Raising a lower bound a few operators at a time: two C–O π bonds of Ni(CO)₄

Ni(CO)₄, tetrahedral at the metal. Bond lengths in Å: C8–O9 1.15. We keep 4 electrons in 4 atom-centred combinations of RHF/6-31G orbitals, and freeze the other 80. They are 1 = p(C8), 2 = p(O9), 3 = p′(C8), 4 = p′(O9).

Let a_p and b_p remove an up and a down electron from orbital p, and E_pq = a_p†a_q + b_p†b_q. Then H = Σ h_pq E_pq + ½ Σ (pq|rs) (E_pq E_rs − δ_qr E_ps) is defined by these rounded integrals, with h_pq = h_qp and (pq|rs) = (qp|rs) = (rs|pq). Any others are set to zero. That can drop small repulsion integrals, apart from their mean field, which we add to h. With that and the rounding, this H is only a model of the active space. Energies are in millihartree.
h11 = −1552, h22 = −2489, h33 = −1552, h44 = −2489, h12 = −193, h34 = −193
(11|11) = 610, (11|22) = 368, (11|33) = 549, (11|44) = 360, (22|22) = 826, (22|33) = 360, (22|44) = 742, (33|33) = 610, (33|44) = 368, (44|44) = 826
(12|12) = 5, (13|13) = 31, (24|24) = 42, (34|34) = 5
(11|12) = 2, (22|12) = −5, (22|34) = −4, (33|34) = 2, (44|12) = −4, (44|34) = −5
(12|34) = 4, (13|24) = 4

E₀ is the lowest energy of this finite-basis H for 4 electrons with total spin 0. ⟨H⟩ is linear in the moments γ_pq = ⟨E_pq⟩ and Γ(pq|rs) = ⟨E_pq E_rs⟩ − δ_qr γ_ps, the spin-free one- and two-electron reduced density matrices (RDMs). As H is real, we can take the state to be real, with γ_pq = γ_qp and Γ(pq|rs) = Γ(rs|pq) = Γ(qp|sr). Minimizing ⟨H⟩ over all values of the moments that meet a chosen set of necessary conditions is a semidefinite program, and gives a lower bound (the variational 2-RDM method, or bootstrap).

Our operators are the excitations E_pq, the triplet excitations M_pq = √6 b_p†a_q, the singlet pairs S_pq = b_q a_p + b_p a_q, the triplet pairs T_pq = √6 a_q a_p, the hole pairs S† and T†, and c_p = √2 a_p and c†. The square roots only clear fractions. Averaging a state over all directions of its spin leaves γ and Γ unchanged, so we always do so, for trial states too. Then γ and Γ determine the averages of our operators' products. Normal ordering gives
⟨E_pq†E_rs⟩ = δ_pr γ_qs + Γ(qp|rs)
⟨M_pq†M_rs⟩ = 3δ_pr γ_qs − Γ(qp|rs) − 2Γ(qs|rp)
⟨S_pq†S_rs⟩ = Γ(pr|qs) + Γ(ps|qr)
⟨T_pq†T_rs⟩ = Γ(pr|qs) − Γ(ps|qr)
For holes, add 2δ_pq w_rs + 2δ_rs w_pq − δ_ps w_rq − δ_rq w_ps to each Γ(pq|rs), where w = δ − γ.

The N-representability conditions that we impose are:
- Sum rules, two for the number of electrons and one for the total spin: R = Σ γ_pp − 4, R_pq = Σ_r Γ(pq|rr) − 3γ_pq and V_pq = Σ_r Γ(pr|rq) are zero.
- Box bounds: 0 ≤ γ_pp ≤ 2, 0 ≤ Γ(pp|qq) ≤ 4, and any other γ is within ±1 and Γ within ±2.
- ⟨A†A⟩ ≥ 0 for each single operator A above.
- The square O†O has ⟨O†O⟩ ≥ 0 for every real combination O of the operators in a chosen basis, so that their moment matrix ⟨A†B⟩ is positive semidefinite. It has a block for each type of operator, and the constant 1 counts as type E. Complete blocks give the P (S, T), Q (S†, T†) and G (E, M) conditions.

This H is small enough to diagonalize, so we do that first. To make a trial state, we take the main kets of the exact lowest state, and optimize and round their amplitudes. This trial state, which we don't normalize, gives an upper bound. In its kets, pq creates the singlet pair a_p†b_q† + a_q†b_p†, and pp creates a_p†b_p†.
ψ = 100|22 44⟩ + 95|12 44⟩ + 95|22 34⟩ + 55|12 34⟩ + 44|11 44⟩ + 44|22 33⟩ + 16|11 34⟩ + 16|12 33⟩ + 4|13 24⟩ − 3|11 22⟩ + 3|11 33⟩ − 3|33 44⟩
Its energy is U ≈ −6188.661, and its correlation energy, counted from the determinant of its most occupied natural orbitals, is 64. The orbitals hold 0.56, 1.44, 0.56 and 1.44 electrons. By the gap we mean U minus the lower bound, and by a gain or loss a rise or fall of the lower bound. We also solve with complete blocks beforehand, and use that bound and E₀ to judge our progress and decide when to stop.

We start with the operators that act on a single orbital:
Complete blocks: c, c†
Block E: 1, E11, E22, E33, E44
Block M: M11, M22, M33, M44
Block S: S11, S22, S33, S44
Block S†: S11†, S22†, S33†, S44†
The bound is then −6512.

At each step we look for single operators or small groups that would rule out the current minimizer, and shortlist them, mainly by cheap estimates that use ψ. We try each candidate by solving again, and keep the one that raises the bound most per operator. Those that we show or work through are picked afterwards: the winner, and a sample that favours large gains and violations. Choices are made before rounding, and ties or very near ties are broken arbitrarily. Gains, losses and computed bounds follow from the rounded gaps, so a very small gain or loss shows as zero. Moments, matrix entries, weights and other diagnostics are each rounded from unrounded values, so they can disagree in the last digits, or show as zero when small. Numbers are computed in floating point unless they are called proved. Proved bounds are rounded outwards, and the windows between them come from the printed numbers, as do percentages. By the minimizer we mean the optimal moments, taken near their analytic centre if they aren't unique.

The dual solution is a certificate: it writes ⟨H⟩ as the bound plus nonnegative terms, such as weighted squares. A term's slack is its value in ψ, so the slacks add up to the gap and show where the bound, or ψ, falls short. In a tight certificate, an operator's square can therefore have a large weight only if the operator nearly annihilates ψ. A certificate's split into squares isn't unique, so squares that we quote in different places can come from different splits.

Step 1. The gap is 323. We try 22 candidates, and show 14.
Terms with most slack, taking at most one from each block: the square of E22 + E44 − 2.71 with weight 246 has 120.
(a) The minimizer has Γ(12|22) = 2 (0.65 in ψ; coefficient −10 in ⟨H⟩, counting every term with this moment), Γ(12|21) = −0.46 (0.48 in ψ; coefficient 5 in ⟨H⟩), γ11 = 0.64, γ12 = 0.93, γ22 = 1.36 and Γ(22|22) = 0.71. For O = E21 − 0.7 E22,
⟨O†O⟩ = [γ11 + Γ(12|21)] + 0.49[γ22 + Γ(22|22)] − 1.4[γ12 + Γ(12|22)] = 0.18 + 1.01 − 4.10 = −2.91, against 0.13 in ψ.
Adding E21 gains 34.
(b) The minimizer has Γ(12|43) = −2 (0.90 in ψ; coefficient 8 in ⟨H⟩) and Γ(12|34) = −2 (0.55 in ψ; coefficient 8 in ⟨H⟩). For A = E43, B = E44, C = E21 and D = E12,
⟨A†A⟩ = γ33 + Γ(34|43) = 0.18
⟨A†B⟩ = γ34 + Γ(34|44) = 2.93, ⟨B†B⟩ = γ44 + Γ(44|44) = 2.07
⟨A†C⟩ = Γ(12|43) = −2, ⟨B†C⟩ = Γ(12|44) = 2, ⟨C†C⟩ = γ11 + Γ(12|21) = 0.18
⟨A†D⟩ = Γ(12|34) = −2, ⟨B†D⟩ = Γ(12|44) = 2, ⟨C†D⟩ = Γ(12|12) = −0.02, ⟨D†D⟩ = γ22 + Γ(12|21) = 0.90
So O = A − 0.8B + 0.7C + 0.6D has ⟨O†O⟩ = −12, against 0.9 in ψ.
Adding E12, E21 and E43 gains 200, and separately they gain 19, 34 and 34.
(c) The minimizer has Γ(11|12) = −2 (0.19 in ψ; coefficient 4 in ⟨H⟩), Γ(11|11) = 0.00 and Γ(11|22) = 1.10. For O = S12† + 0.9 S11†,
⟨O†O⟩ = [2 − γ11 − γ22 + Γ(11|22) + Γ(12|21)] + 0.81[4 − 4γ11 + 2Γ(11|11)] + 1.8[2Γ(11|12) − 2γ12] = 0.64 + 1.17 − 10.55 = −8.74, against 0.17 in ψ.
Adding S12† gains 21.
Gains from other candidates: E12 → 19; E21, E34 and E43 → 200; E21 and E43 → 86; E43 → 34; M12 → 24; M12, M21 and M34 → 89; M12, M34 and M43 → 89; M21 → 17; M34 → 24; S12 → 23; T13, T14 and T24 → 0.
We keep E12, E21 and E43.

If a square averages to −v at the minimizer, forcing it up to zero should raise the bound by about kv²/2, where k is its stiffness. A new operator often gains more than that, since it allows other squares too. One extra solve gives the stiffness of every square: 1/k = gᵀ(∇²Φ)⁻¹g, where g is the gradient of that average with respect to the independent moments, and Φ = −μ Σ log det is the interior-point solver's barrier, summed over the blocks and scalar inequalities, at the central path's point with μ = gap/200. These estimates can be a poor guide, so we leave them out at steps where box bounds account for much of the gap, and out of a step's table, or its set of worked examples, if that has an estimate far above the gap.

Step 2. The gap is 123.3. We try 22 candidates, and show 8.
Slack in each block or other part of the certificate, leaving out any that rounds to zero: box bounds 29, single operators 6, E 37, S 10, S† 11, c 15, c† 15.
The off-diagonal moments that lower the minimizer's energy most, relative to ψ, are γ34 = 0.97 (0.84 in ψ; coefficient −386 in ⟨H⟩), Γ(13|24) = −2 (0.01 in ψ; coefficient 8 in ⟨H⟩) and Γ(13|42) = −2 (−0.43 in ψ; coefficient 8 in ⟨H⟩).
The minimizer has Γ(13|24) = −2 (0.01 in ψ; coefficient 8 in ⟨H⟩), Γ(33|34) = 0.58 (0.19 in ψ; coefficient 4 in ⟨H⟩), Γ(11|22) = 0.48, Γ(12|21) = 0.48, Γ(13|23) = 0, Γ(14|23) = 0, Γ(33|33) = 0.00, Γ(33|44) = 0.76 and Γ(34|43) = 0.76. For O = S34 + 0.9 S12 − 0.9 S33,
⟨O†O⟩ = [Γ(33|44) + Γ(34|43)] + 0.81[Γ(11|22) + Γ(12|21)] + 1.62Γ(33|33) + 1.8[Γ(13|24) + Γ(14|23)] − 3.6Γ(33|34) − 3.24Γ(13|23) = 1.52 + 0.78 + 0.00 − 3.60 − 2.09 + 0.00 = −3.39, against 1.2 in ψ.
Adding S12 and S34 would give the enlarged matrix the lowest eigenvalue −1.6, whose eigenvector's square has stiffness 0.14, which suggests a gain of 0.2. They gain 40.3, and separately they gain 9.8 and 33.8.
Other candidates:
add | lowest eigenvector of the enlarged matrix | eigenvalue −v | eigenvector's square in ψ | k | kv²/2 | gain
E34 | 0.6 E34 − 0.5 E33 − 0.4 E22 + 0.4 E21 + … | −0.72 | 0.15 | 14 | 3.6 | 41.8
M14, M32 | 0.7 M14 − 0.7 M32 | −1.5 | 3.0 | 0.30 | 0.3 | 0.0
M23, M41 | 0.7 M23 − 0.7 M41 | −3.7 | 0.33 | 0.30 | 2.1 | 6.9
M43 | 0.9 M43 + 0.3 M33 − 0.3 M44 − 0.2 M11 + … | −1.4 | 0.22 | 0.42 | 0.4 | 29.9
S34† | 0.8 S44† + 0.5 S34† + 0.2 S33† + … | −0.73 | 0.023 | 38 | 10 | 34.3
T14, T23 | 0.8 T14 − 0.7 T23 | −1.8 | 0.02 | 38 | 62 | 14.2
T14†, T23† | 0.8 T23† − 0.7 T14† | −1.8 | 0.02 | 38 | 62 | 14.2
We keep E34, which moves an electron from p′(O9) to p′(C8). The operator E34 − 1.7 E33 takes an electron from the antibonding combination of p′(O9) and p′(C8), φ4 − 1.7φ3 (where φ_p is orbital p), which holds only 0.05 electrons. So its square averages to only 0.26 in ψ, against 1.9 for E34 alone. The new certificate has E34 in the square of E44 + 0.62 E34 − 0.48 E33 − 2.5 + …, with weight 103, and its cross terms with E34 supply all of the coefficient −386 of γ34 in ⟨H⟩.

Step 3. The gap is 81.5. We try 22 candidates, and show 14.
Slack by part: box bounds 29, single operators 7, E 38, S 4, S† 4.
Terms with most slack: the square of E22 + E44 + 0.35 E12 − 3.46 + … with weight 181 has 16; 8.0(2 + Γ(13|24)) has 16.
(a) The minimizer has Γ(13|24) = −2 (0.01 in ψ; coefficient 8 in ⟨H⟩). For A = T12† and B = T34†,
⟨A†A⟩ = 6 − 3γ11 − 3γ22 + Γ(11|22) − Γ(12|21) = 0
⟨A†B⟩ = Γ(13|24) − Γ(14|23) = −2, ⟨B†B⟩ = 6 − 3γ33 − 3γ44 + Γ(33|44) − Γ(34|43) = 0
So O = A + B has ⟨O†O⟩ = −4.0, against less than 0.01 in ψ.
Adding T12† and T34† gains 0.0. The new minimizer satisfies this square mainly by moving Γ(14|23) from 0 to −2.
(b) The minimizer has Γ(13|42) = −2 (−0.43 in ψ; coefficient 8 in ⟨H⟩). For A = T14† and B = T23†,
⟨A†A⟩ = 6 − 3γ11 − 3γ44 + Γ(11|44) − Γ(14|41) = 1.23
⟨A†B⟩ = Γ(12|43) − Γ(13|42) = 2.95, ⟨B†B⟩ = 6 − 3γ22 − 3γ33 + Γ(22|33) − Γ(23|32) = 1.23
So O = A − B has ⟨O†O⟩ = −3.4, against 0.01 in ψ.
Adding T14† and T23† gains 13.8.
(c) The minimizer has Γ(13|24) = −2 (0.01 in ψ; coefficient 8 in ⟨H⟩). For A = S12† and B = S34†,
⟨A†A⟩ = 2 − γ11 − γ22 + Γ(11|22) + Γ(12|21) = 1.17
⟨A†B⟩ = Γ(13|24) + Γ(14|23) = −2, ⟨B†B⟩ = 2 − γ33 − γ44 + Γ(33|44) + Γ(34|43) = 1.17
So O = A + B has ⟨O†O⟩ = −1.7, against 2.0 in ψ.
Adding S12† and S34† gains 27.8, and separately they gain 17.1 and 17.1.
Gains from other candidates: E24, E31 and E42 → 28.4; E31 and E42 → 13.5; M14 and M32 → 0.0; M23 and M41 → 6.9; M43 → 12.4; S12† → 17.1; S12 → 17.1; S12 and S34 → 27.7; S34 → 17.1; S34† → 17.1; T14 and T23 → 13.8.
We keep S12†, which puts a singlet pair into p(C8) and p(O9). The operator S12† + 0.6 S11† puts an electron into the bonding combination of p(O9) and p(C8), φ2 + 0.6φ1, which already holds 1.95 electrons. So its square averages to only 0.088 in ψ, against 1.0 for S12† alone. The new certificate has S12† in the square of S22† + 0.73 S12† + 0.29 S11†, with weight 62, and its cross terms with S12† supply −235 of the coefficient −386 of γ12 in ⟨H⟩.

In tables, O combines the new operators, and perhaps some already in the basis, so that its square has a negative average at the minimizer.

Step 4. The gap is 64.4. We try 22 candidates, and show 7.
Off the diagonal, the energy is lowered most by Γ(13|24) = −2 (0.01 in ψ; coefficient 8 in ⟨H⟩), Γ(13|42) = −2 (−0.43 in ψ; coefficient 8 in ⟨H⟩), γ34 = 0.856 (0.841 in ψ; coefficient −386 in ⟨H⟩) and Γ(13|31) = −0.23 (−0.13 in ψ; coefficient 31 in ⟨H⟩).
The minimizer has Γ(13|24) = −2 (0.01 in ψ; coefficient 8 in ⟨H⟩). For A = S12† and B = S34†,
⟨A†A⟩ = 2 − γ11 − γ22 + Γ(11|22) + Γ(12|21) = 0.99
⟨A†B⟩ = Γ(13|24) + Γ(14|23) = −2, ⟨B†B⟩ = 2 − γ33 − γ44 + Γ(33|44) + Γ(34|43) = 1.17
So O = A + B has ⟨O†O⟩ = −1.8, against 2.0 in ψ.
Adding S34† would constrain Γ(13|24), whose box-bound term has slack 16. It gains 10.7.
Other candidates:
add | O | ⟨O†O⟩ | in ψ | gain
E24, E31, E42 | E31 + 0.7 E24 + 0.7 E42 | −5.0 | 0.26 | 28.4
M23, M41 | M23 − M41 | −7.5 | 0.66 | 6.9
S12 | S33 − 0.8 S12 + 0.6 S22 | −0.51 | 0.21 | 3.6
S12, S34 | S12 + S34 | −1.8 | 2.0 | 19.0
T14, T23 | T14 − T23 | −3.3 | 0.01 | 13.4
T14†, T23† | T14† − T23† | −3.3 | 0.01 | 13.4
We keep S34†, which puts a singlet pair into p′(C8) and p′(O9). The operator S34† + 0.6 S33† puts an electron into the bonding combination of p′(O9) and p′(C8), φ4 + 0.6φ3, which already holds 1.95 electrons. So its square averages to only 0.088 in ψ, against 1.0 for S34† alone. The new certificate has S34† in the square of S44† + 0.81 S34† + 0.36 S33†, with weight 43, and its cross terms with S34† supply −189 of the coefficient −386 of γ34 in ⟨H⟩.

Step 5. The gap is 53.7. We try 22 candidates, and show 11.
(a) The minimizer has Γ(13|24) = −2 (0.01 in ψ; coefficient 8 in ⟨H⟩), Γ(13|42) = −2 (−0.43 in ψ; coefficient 8 in ⟨H⟩), γ22 = 1.42, γ33 = 0.58, γ44 = 1.42, Γ(13|31) = −0.19, Γ(24|24) = −0.08 and Γ(24|42) = −1.06. For O = E13 + 0.7 E24 + 0.7 E42,
⟨O†O⟩ = [γ33 + Γ(13|31)] + 0.49[γ44 + Γ(24|42)] + 0.49[γ22 + Γ(24|42)] + 1.4Γ(13|42) + 1.4Γ(13|24) + 0.98Γ(24|24) = 0.39 + 0.18 + 0.18 − 2.80 − 2.80 − 0.08 = −4.93, against 0.26 in ψ.
Adding E13, E24 and E42 would constrain Γ(13|24) and Γ(13|42), whose box-bound terms have slack 16 + 13 = 29. They gain 28.3, though none of them helps alone.
(b) The minimizer has γ11 = 0.58, Γ(11|44) = 0.92, Γ(14|23) = 1.35, Γ(14|41) = −0.37, Γ(22|33) = 0.92 and Γ(23|32) = −0.37. For O = M23 − M41,
⟨O†O⟩ = [3γ33 − 2Γ(22|33) − Γ(23|32)] + [3γ11 − 2Γ(11|44) − Γ(14|41)] + 2[2Γ(13|24) + Γ(14|23)] = 0.27 + 0.27 − 5.30 = −4.76, against 0.66 in ψ.
Adding M23 and M41 would constrain Γ(13|24), whose box-bound term has slack 16. They gain 16.3, though neither helps alone.
(c) The minimizer has Γ(13|24) = −2 (0.01 in ψ; coefficient 8 in ⟨H⟩) and Γ(14|23) = 1.35 (0.01 in ψ; coefficient 0 in ⟨H⟩). For A = T12† and B = T34†,
⟨A†A⟩ = 6 − 3γ11 − 3γ22 + Γ(11|22) − Γ(12|21) = 0.02
⟨A†B⟩ = Γ(13|24) − Γ(14|23) = −3.35, ⟨B†B⟩ = 6 − 3γ33 − 3γ44 + Γ(33|44) − Γ(34|43) = 0.02
So O = A + B has ⟨O†O⟩ = −6.7, against less than 0.01 in ψ.
Adding T12† and T34† would constrain Γ(13|24), whose box-bound term has slack 16. They gain 13.2.
Gains from other candidates: E13 and E24 → 13.0; E13 and E42 → 13.0; E24, E31 and E42 → 28.3; E31 and E42 → 13.0; S34 → 8.4; S13†, S14† and S23† → 4.7; S14† and S23† → 4.7; T12 and T34 → 13.2.
We keep E13, E24 and E42. To see why E13 and E24 go together, note that E13|22 34⟩ = −E24|12 44⟩. These kets have amplitudes 95 and 95 in ψ, so they cancel in E13 + E24. Its square averages to 0.0012 in ψ, against 0.43 for E13 alone. The new certificate has E13 in the square of E13 + 0.84 E24 + 0.84 E42, with weight 4.8, and its cross terms with E13 supply all of the coefficient 8 of Γ(13|42) in ⟨H⟩.

Step 6. The gap is 25.42. We try 22 candidates, and show 10.
Slack by part: single operators 5.4, E 14.0, M 0.6, S 2.2, S† 3.2.
Terms with most slack: the square of E44 + 0.96 E22 + 0.48 E34 − 3.81 + … with weight 55 has 8; the square of S24† with weight 61 has 5.
(a) The minimizer has Γ(13|23) = 0.24 (−0.01 in ψ; coefficient 0 in ⟨H⟩) and Γ(14|23) = −0.41 (0.01 in ψ; coefficient 0 in ⟨H⟩). For A = S12, B = S33, C = S22 and D = S34,
⟨A†A⟩ = Γ(11|22) + Γ(12|21) = 1.01
⟨A†B⟩ = 2Γ(13|23) = 0.48, ⟨B†B⟩ = 2Γ(33|33) = 0.12
⟨A†C⟩ = 2Γ(12|22) = 1.33, ⟨B†C⟩ = 2Γ(23|23) = −0.35, ⟨C†C⟩ = 2Γ(22|22) = 1.86
⟨A†D⟩ = Γ(13|24) + Γ(14|23) = −0.65, ⟨B†D⟩ = 2Γ(33|34) = 0.45, ⟨C†D⟩ = 2Γ(23|24) = 0.36, ⟨D†D⟩ = Γ(33|44) + Γ(34|43) = 1.02
So O = A − B − 0.7C + 0.7D has ⟨O†O⟩ = −2.7, against 0.19 in ψ.
Adding S12 and S34 would give eigenvalue −1.2 and stiffness 8.0, so we expect 5.8. They gain 9.36, and separately they gain 8.18 and 8.25.
(b) The minimizer has Γ(13|14) = 0.23 (−0.01 in ψ; coefficient 0 in ⟨H⟩), Γ(14|14) = −0.17 (−0.01 in ψ; coefficient 0 in ⟨H⟩), Γ(11|11) = 0.06, Γ(33|44) = 0.52, Γ(34|43) = 0.50, Γ(34|44) = 0.66 and Γ(44|44) = 0.92. For O = S11 − 0.9 S34 + 0.6 S44,
⟨O†O⟩ = 2Γ(11|11) + 0.81[Γ(33|44) + Γ(34|43)] + 0.72Γ(44|44) − 3.6Γ(13|14) + 2.4Γ(14|14) − 2.16Γ(34|44) = 0.12 + 0.83 + 0.66 − 0.83 − 0.41 − 1.43 = −1.06, against 0.22 in ψ.
Adding S34 would give eigenvalue −0.56 and stiffness 16, so we expect 2.5. It gains 8.25.
Gains from other candidates: E23 and E31 → 1.32; E31 → 1.32; E41 → 0.32; M12 → 1.45; M21 → 3.31; M23 and M41 → 1.92; S12 → 8.18; T12† and T34† → 0.11.
We keep S34, which takes a singlet pair from p′(C8) and p′(O9). The operator S34 − 0.6 S44 takes an electron from the antibonding combination of p′(C8) and p′(O9), φ3 − 0.6φ4, which holds only 0.05 electrons. So its square averages to only 0.088 in ψ, against 1.0 for S34 alone. The new certificate has S34 in the square of S33 − 0.84 S34 + 0.35 S44 + 0.05 S22 + …, with weight 38.

Step 7. The gap is 17.17. We try 22 candidates, and show 10.
Slack by part: single operators 5.5, E 9.4, M 0.4, S 0.6, S† 1.3.
Terms with most slack: the square of E44 + 0.62 E33 + 0.56 E22 − 3 + … with weight 208 has 5.5; the square of S24† with weight 62 has 5.4.
(a) The minimizer has Γ(13|24) = −0.25 (0.01 in ψ; coefficient 8 in ⟨H⟩). For A = E13, B = E24, C = E31 and D = E42,
⟨A†A⟩ = γ33 + Γ(13|31) = 0.37
⟨A†B⟩ = Γ(13|42) = −0.24, ⟨B†B⟩ = γ44 + Γ(24|42) = 0.35
⟨A†C⟩ = Γ(13|13) = −0.03, ⟨B†C⟩ = Γ(13|24) = −0.25, ⟨C†C⟩ = γ11 + Γ(13|31) = 0.37
⟨A†D⟩ = Γ(13|24) = −0.25, ⟨B†D⟩ = Γ(24|24) = −0.04, ⟨C†D⟩ = Γ(13|42) = −0.24, ⟨D†D⟩ = γ22 + Γ(24|42) = 0.37
So O = A + B + C + D has ⟨O†O⟩ = −0.64, against 0.005 in ψ.
Adding E31 would give eigenvalue −0.16 and stiffness 520, so we expect 6.7. It gains 1.24.
(b) The minimizer has Γ(14|32) = 0 (−0.29 in ψ; coefficient 0 in ⟨H⟩) and Γ(23|42) = −0.42 (−0.61 in ψ; coefficient 0 in ⟨H⟩). For A = M22, B = M43 and C = M12,
⟨A†A⟩ = 3γ22 − 3Γ(22|22) = 1.47
⟨A†B⟩ = −Γ(22|34) − 2Γ(23|42) = −0.39, ⟨B†B⟩ = 3γ33 − 2Γ(33|44) − Γ(34|43) = 0.23
⟨A†C⟩ = −3Γ(12|22) = −2.00, ⟨B†C⟩ = −Γ(12|34) − 2Γ(14|32) = −0.44, ⟨C†C⟩ = 3γ22 − 2Γ(11|22) − Γ(12|21) = 2.79
So O = A + B + 0.7C has ⟨O†O⟩ = −1.1, against 0.35 in ψ.
Adding M12 and M43 would give eigenvalue −0.59 and stiffness 0.012, so we expect less than 0.01. They gain 0.66, and separately they gain 0.66 and 0.03.
Gains from other candidates: E14, E23 and E41 → 1.26; E23, E31 and E41 → 1.25; E32 → 0.00; M12 and M34 → 0.66; M21 and M34 → 0.69; S12 → 1.11; T12 and T34 → 0.71; T12† and T34† → 0.71.
We keep E31, which moves an electron from p(C8) to p′(C8). Note that E31|12 44⟩ = −E42|22 34⟩. These kets have amplitudes 95 and 95 in ψ, so they cancel in E31 + E42. Its square averages to 0.0012 in ψ, against 0.43 for E31 alone. The new certificate has E31 in the square of E24 + E42 + 0.99 E13 + 0.96 E31, with weight 2.0, and its cross terms with E31 supply 3.9 of the coefficient 8 of Γ(13|42) in ⟨H⟩.

Step 8. The gap is 15.93. We try 22 candidates, and show 10.
(a) The minimizer has Γ(13|24) = −0.21 (0.01 in ψ; coefficient 8 in ⟨H⟩) and Γ(14|23) = 0.17 (0.01 in ψ; coefficient 0 in ⟨H⟩). For A = T12† and B = T34†,
⟨A†A⟩ = 6 − 3γ11 − 3γ22 + Γ(11|22) − Γ(12|21) = 0
⟨A†B⟩ = Γ(13|24) − Γ(14|23) = −0.38, ⟨B†B⟩ = 6 − 3γ33 − 3γ44 + Γ(33|44) − Γ(34|43) = 0.02
So O = A + B has ⟨O†O⟩ = −0.74, against less than 0.001 in ψ.
Adding T12† and T34† would give eigenvalue −0.37 and stiffness 1.0, so we expect 0.07. They gain 0.00.
(b) The minimizer has Γ(12|12) = 0.19 (0.24 in ψ; coefficient 5 in ⟨H⟩), Γ(11|12) = 0.207 (0.190 in ψ; coefficient 4 in ⟨H⟩), Γ(11|11) = 0.065 (0.079 in ψ), Γ(11|22) = 0.52, Γ(12|21) = 0.49, Γ(12|22) = 0.67 and Γ(22|22) = 0.94. For O = S11 − 0.9 S12 + 0.4 S22,
⟨O†O⟩ = 2Γ(11|11) + 0.81[Γ(11|22) + Γ(12|21)] + 0.32Γ(22|22) − 3.6Γ(11|12) + 1.6Γ(12|12) − 1.44Γ(12|22) = 0.130 + 0.818 + 0.301 − 0.745 + 0.304 − 0.965 = −0.157, against 0.009 in ψ.
Adding S12 would give eigenvalue −0.16 and stiffness 23, so we expect 0.29. It gains 1.11.
Gains from other candidates: E23 → 0.00; E23, E32 and E41 → 0.15; E41 → 0.00; M12 → 0.69; M12, M21 and M34 → 0.86; M21 and M34 → 0.72; S14† and S23† → 0.00; T12 and T34 → 0.00.
We keep S12, which takes a singlet pair from p(C8) and p(O9). The operator S12 − 0.6 S22 takes an electron from the antibonding combination of p(C8) and p(O9), φ1 − 0.6φ2, which holds only 0.05 electrons. So its square averages to only 0.088 in ψ, against 1.0 for S12 alone. The new certificate has S12 in the square of S11 − 0.88 S12 + 0.4 S22 + 0.04 S44 + …, with weight 27.

Step 9. The gap is 14.82. We try 28 candidates, and show 5.
Off the diagonal, the energy is lowered most by Γ(24|42) = −1.08 (−1.01 in ψ; coefficient 42 in ⟨H⟩), Γ(13|31) = −0.22 (−0.13 in ψ; coefficient 31 in ⟨H⟩) and Γ(13|24) = −0.16 (0.01 in ψ; coefficient 8 in ⟨H⟩).
Gains from some candidates: E14, E23 and E41 → 0.00; E41 → 0.00; M12, M21 and M34 → 0.02; M12 and M43 → 0.00; S13, S14, S23 and S24 → 2.47.
A larger group can help where its members can't. So when progress is slow, we may also add many of a block's operators at once, and repeatedly drop those that the certificate needs least. Of the groups along the way that are small enough for one step (never over 14) and keep over 15% of the gain that the pruning starts with, we take the one that gains most per operator. Blocks that are hardly violated or lack fewer than four operators are left out. A dash means that the operators added gain too little to be worth pruning, or that pruning left no such group.
block | lowest eigenvalue if complete | missing operators | gain from all | group left by pruning | its gain | per operator
E | −0.50 | 4 | 0.00 | – | – | –
M | −1.1 | 12 | 11.07 | M12, M21, M24, M31, M32, M34, M41, M42, M43 | 10.68 | 1.19
S | −0.34 | 4 | 2.47 | S13, S14, S23, S24 | 2.47 | 0.62
S† | −0.34 | 4 | 2.47 | S13†, S14†, S23†, S24† | 2.47 | 0.62
T | −0.45 | 6 | 0.00 | – | – | –
T† | −0.45 | 6 | 0.00 | – | – | –
We keep M12, M21, M24, M31, M32, M34, M41, M42 and M43.

Step 10. The gap is 4.14. We try 22 candidates, and show 10.
Slack by part: single operators 0.03, E 1.57, M 1.77, S 0.61, S† 0.16.
Terms with most slack: the square of E22 + 0.8 E44 − 0.41 E43 − 2.1 + … with weight 280 has 1.4; the square of M33 + 0.58 M44 − 0.33 M21 − 0.22 M34 + … with weight 53 has 0.8.
(a) The minimizer has Γ(13|32) = −0.267 (−0.23 in ψ; coefficient 0 in ⟨H⟩), γ11 = 0.57, γ33 = 0.565, Γ(13|14) = −0.02, Γ(13|31) = −0.150, Γ(14|23) = 0.02, Γ(14|41) = −0.42 and Γ(23|32) = −0.416. For O = E23 + 0.6 E13 − 0.1 E41,
⟨O†O⟩ = [γ33 + Γ(23|32)] + 0.36[γ33 + Γ(13|31)] + 0.01[γ11 + Γ(14|41)] + 1.2Γ(13|32) − 0.2Γ(14|23) − 0.12Γ(13|14) = 0.149 + 0.149 + 0.002 − 0.320 − 0.004 + 0.002 = −0.022, against 0.010 in ψ.
Adding E23 and E41 would give eigenvalue −0.039 and stiffness 810, so we expect 0.62. They gain 0.82, and separately they gain 0.64 and 0.49.
(b) The minimizer has Γ(13|32) = −0.27 (−0.23 in ψ; coefficient 0 in ⟨H⟩). For A = E23, B = E13, C = E14 and D = E41,
⟨A†A⟩ = γ33 + Γ(23|32) = 0.150
⟨A†B⟩ = Γ(13|32) = −0.267, ⟨B†B⟩ = γ33 + Γ(13|31) = 0.416
⟨A†C⟩ = Γ(14|32) = −0.303, ⟨B†C⟩ = γ34 + Γ(13|41) = 0.574, ⟨C†C⟩ = γ44 + Γ(14|41) = 1.02
⟨A†D⟩ = Γ(14|23) = 0.02, ⟨B†D⟩ = Γ(13|14) = −0.02, ⟨C†D⟩ = Γ(14|14) = −0.01, ⟨D†D⟩ = γ11 + Γ(14|41) = 0.15
So O = A + 0.8B − 0.2C − 0.1D has ⟨O†O⟩ = −0.032, against 0.0010 in ψ.
Adding E14, E23 and E41 would give eigenvalue −0.047 and stiffness 1000, so we expect 1.1. They gain 2.14, and separately they gain 0.00, 0.64 and 0.49.
Gains from other candidates: E23 → 0.64; E23, E32 and E41 → 2.12; M23 → 0.21; S14 and S23 → 0.00; T13 and T23 → 0.00; T13, T23 and T24 → 0.28; T13†, T14† and T24† → 0.28; T14† and T24† → 0.00.
We keep E14, E23 and E41.

Step 11. The gap is 1.998. We try 9 candidates, and show 7.
Slack by part: single operators 0.09, E 1.55, M 0.26, S 0.06, S† 0.04.
(a) The minimizer has Γ(14|23) = 0.021 (0.011 in ψ; coefficient 0 in ⟨H⟩) and Γ(12|21) = 0.487 (0.477 in ψ; coefficient 5 in ⟨H⟩). For A = T12 and B = T34,
⟨A†A⟩ = Γ(11|22) − Γ(12|21) = 0
⟨A†B⟩ = Γ(13|24) − Γ(14|23) = −0.0061, ⟨B†B⟩ = Γ(33|44) − Γ(34|43) = 0.002
So O = A + 0.8B has ⟨O†O⟩ = −0.0085, against 0.00025 in ψ.
Adding T12 and T34 would give eigenvalue −0.0051 and stiffness 12000, so we expect 0.16. They gain 0.184.
(b) The minimizer has γ33 = 0.564 (0.558 in ψ) and Γ(14|23) = 0.021 (0.011 in ψ; coefficient 0 in ⟨H⟩). For A = T34† and B = T12†,
⟨A†A⟩ = 6 − 3γ33 − 3γ44 + Γ(33|44) − Γ(34|43) = 0
⟨A†B⟩ = Γ(13|24) − Γ(14|23) = −0.0061, ⟨B†B⟩ = 6 − 3γ11 − 3γ22 + Γ(11|22) − Γ(12|21) = 0.002
So O = A + 0.8B has ⟨O†O⟩ = −0.0085, against 0.00025 in ψ.
Adding T12† and T34† would give eigenvalue −0.0051 and stiffness 12000, so we expect 0.16. They gain 0.184.
(c) The minimizer has Γ(13|41) = −0.234 (−0.228 in ψ; coefficient 0 in ⟨H⟩) and Γ(13|31) = −0.135 (−0.127 in ψ; coefficient 31 in ⟨H⟩). For A = E41, B = E31, C = E32 and D = E13,
⟨A†A⟩ = γ11 + Γ(14|41) = 0.1357
⟨A†B⟩ = Γ(13|41) = −0.2345, ⟨B†B⟩ = γ11 + Γ(13|31) = 0.4282
⟨A†C⟩ = Γ(14|32) = −0.2922, ⟨B†C⟩ = γ12 + Γ(13|32) = 0.6066, ⟨C†C⟩ = γ22 + Γ(23|32) = 1.009
⟨A†D⟩ = Γ(13|14) = −0.018, ⟨B†D⟩ = Γ(13|13) = −0.016, ⟨C†D⟩ = Γ(13|23) = −0.009, ⟨D†D⟩ = γ33 + Γ(13|31) = 0.43
So O = A + 0.9B − 0.24C + 0.1D has ⟨O†O⟩ = −0.0050, against 0.0030 in ψ.
Adding E32 would give eigenvalue −0.0039 and stiffness 9700, so we expect 0.074. It gains 0.080.
Gains from other candidates: M13 → 0.005; M13, M14 and M23 → 0.087; M14 and M23 → 0.005; M23 → 0.002.
We keep T12 and T34. The new certificate has T12 in the square of T12 + 0.55 T34, with weight 50.

With 26 operators added, the bound is −6190.475 and the gap is 1.814. We stop here, because little is left to gain in this way.

To judge what completing one block would gain, we can add up kv²/2 over the negative eigenvectors that it would have at the last minimizer:
block | lowest eigenvalue | Σ kv²/2 | gain
E | −0.0041 | 0.16 | 0.260
M | −0.0051 | 0.092 | 0.119
S | −0.0012 | 0.017 | 0.022
S† | −0.0011 | 0.016 | 0.018
T | −0.0013 | 0.008 | 0.002
T† | −0.0013 | 0.008 | 0.002
Completing every block, which gives all of P, Q and G, would leave a gap of 1.508. Adding the T1 and T2 conditions as well, ⟨O†O + OO†⟩ ≥ 0 for every cubic O, would leave 0.209.

Every eigenstate is also stationary, with ⟨[H, E_pq]⟩ = 0, which is linear in the same moments.
This is what the most violated of these conditions would have gained at step 1, where the gap was 323 and our choice gained 200:
condition | value at the minimizer | gain
⟨[H, E12]⟩ = 0 | −1244 | 15
⟨[H, E34]⟩ = 0 | −1244 | 15
Imposing them for all p and q gains 32 at that step, 0.000 with the final basis, and 0.000 with complete blocks.

A cheaper search takes the candidate with the highest score per operator at each step, without trying the others. Let −v be the lowest eigenvalue that the candidate's block would have at the minimizer, and s the average in ψ of that eigenvector's square. To offset the factors √6, we divide the violations in blocks M, T and T† by 3 before comparing them. From the same start, each score picks up to 21 operators, and stops sooner if it finds no candidate that fits. These are its picks, and the gap after each:
By the violation v: S12† → 302; S34† → 282.2; E21 and E43 → 211.4; E12 → 82.4; E13, E24, E31 and E42 → 53.7; S34 → 43.5; E34 → 15.93; E23 → 15.93; E14 → 15.90; S12 → 14.82; S13, S14 and S24 → 3.99; S23 → 2.972; E41 → 2.630; E32 → 2.507.
By the relative violation v/(v + s): S12† → 302; E43 → 269.8; E21 → 218.5; M43 → 206.7; M21 → 191.4; M34 → 188.7; S34† → 188.6; E34 → 56.8; S34 → 56.2; S12 → 55.2; M12 → 53.6; E12 → 29.33; T12 and T34 → 13.71; E31 and E42 → 13.51; E13 and E24 → 13.34; S13 and S14 → 9.89; E23 → 6.91.
By their product v²/(v + s): S12† → 302; S34† → 282.2; E21 and E43 → 211.4; E12 → 82.4; E13, E24, E31 and E42 → 53.7; S34 → 43.5; E23 → 43.5; E14 → 43.4; E34 → 15.90; S12 → 14.82; S13, S14, S23 and S24 → 2.972; E41 → 2.630; E32 → 2.507.
The search above, which also added many operators at once and pruned them, left 4.14 after 21 operators.

For a proof in whole numbers, we take the conditions that we chose, and leave out operators or split blocks wherever that loses little. We then search for whole numbers near their sum-of-squares certificate for 20⟨H⟩, by lattice reduction and simulated annealing. Each Gram matrix Z below is given by its lower triangle. It is positive semidefinite, since in Gaussian elimination no pivot is negative, and a zero pivot has only zeros beside it, and so Σ Z_AB ⟨A†B⟩ ≥ 0.

1: 32062
E22: −14455 6587
E44: −11453 5075 4489
E43: 3877 −1642 −2084 1750
E21: 6683 −3096 −2024 168 1729
E33: 417 −166 −646 1014 −366 786
E34: −2028 886 924 −612 −241 −305 234
E12: −2660 1223 891 −229 −608 20 142 232
Pivots: 32062, 70, 286, 3.8, 0.13, 1.6, 0.04, 0.04

E23: 1749
E42: −189 1251
E31: 152 1177 1188
E24: −886 −110 −271 563
E13: 797 −308 −138 −274 511
E41: 526 −134 0 −250 260 213
E14: −509 71 −30 249 −242 −156 149
Pivots: 1749, 1231, 17, 78, 0.09, 0.06, 0.08

M43: 606
M21: 459 531
M33: 379 260 243
M22: −247 −314 −137 191
M34: −126 −82 −82 43 28
M12: −74 −98 −41 61 13 20
Pivots: 606, 183, 2.0, 1.7, 0.05, 0.05

M41: 813
M42: −320 129
M31: 314 −121 124
M32: −197 78 −76 48
M24: 37 −14 15 −9 2
Pivots: 813, 3.0, 0.52, 0.02, 0.10

S33: 764
S34: −481 308
S11: 224 −129 138
S12: −76 40 −76 51
S44: 142 −93 34 −9 29
S22: 0 3 20 −17 −2 7
Pivots: 764, 5.2, 44, 3.2, 0.07, 0.12

S22†: 821
S12†: 535 351
S44†: 246 154 97
S11†: 162 107 44 33
S34†: 78 49 31 14 10
Pivots: 821, 2.4, 6.5, 0.09, 0

T12: 1078
T34: 585 404
Pivots: 1078, 87

Sum rules: −21807 R + 5428 R11 + 826 R12 + 1554 R22 + 5800 R33 + 1256 R34 + 3398 R44 + 330 V11 − 870 V12 − 964 V22 − 1285 V33 + 1112 V34 + 121 V44
Subtract the averages of all these from 20⟨H⟩. For example, these coefficients of 20⟨H⟩ split as follows:
γ12: −7720 = 1586 (E) − 4260 (M) − 2568 (S†) − 2478 (sum rules)
γ34: −7720 = −3336 (E) − 492 (M) − 124 (S†) − 3768 (sum rules)
Γ(12|44): −160 = −2266 (E) + 1280 (M) + 826 (sum rules)
Γ(22|34): −160 = −1512 (E) + 96 (M) + 1256 (sum rules)
Γ(24|42): 840 = 1814 (E) − 131 (M) − 843 (sum rules)
Every moment cancels, and the remainder is −123816.
So E₀ ≥ −123816/20. The computed bound was −6190.475, so this shorter proof gives up 0.325.

With the trial state, we have proved −6190.800 ≤ E₀ ≤ −6188.660, a window of 2.140, or 3.3% of ψ's correlation energy. Our earlier diagonalization gave E₀ ≈ −6188.680, so the lower bound is off by 2.120 and the upper by 0.020.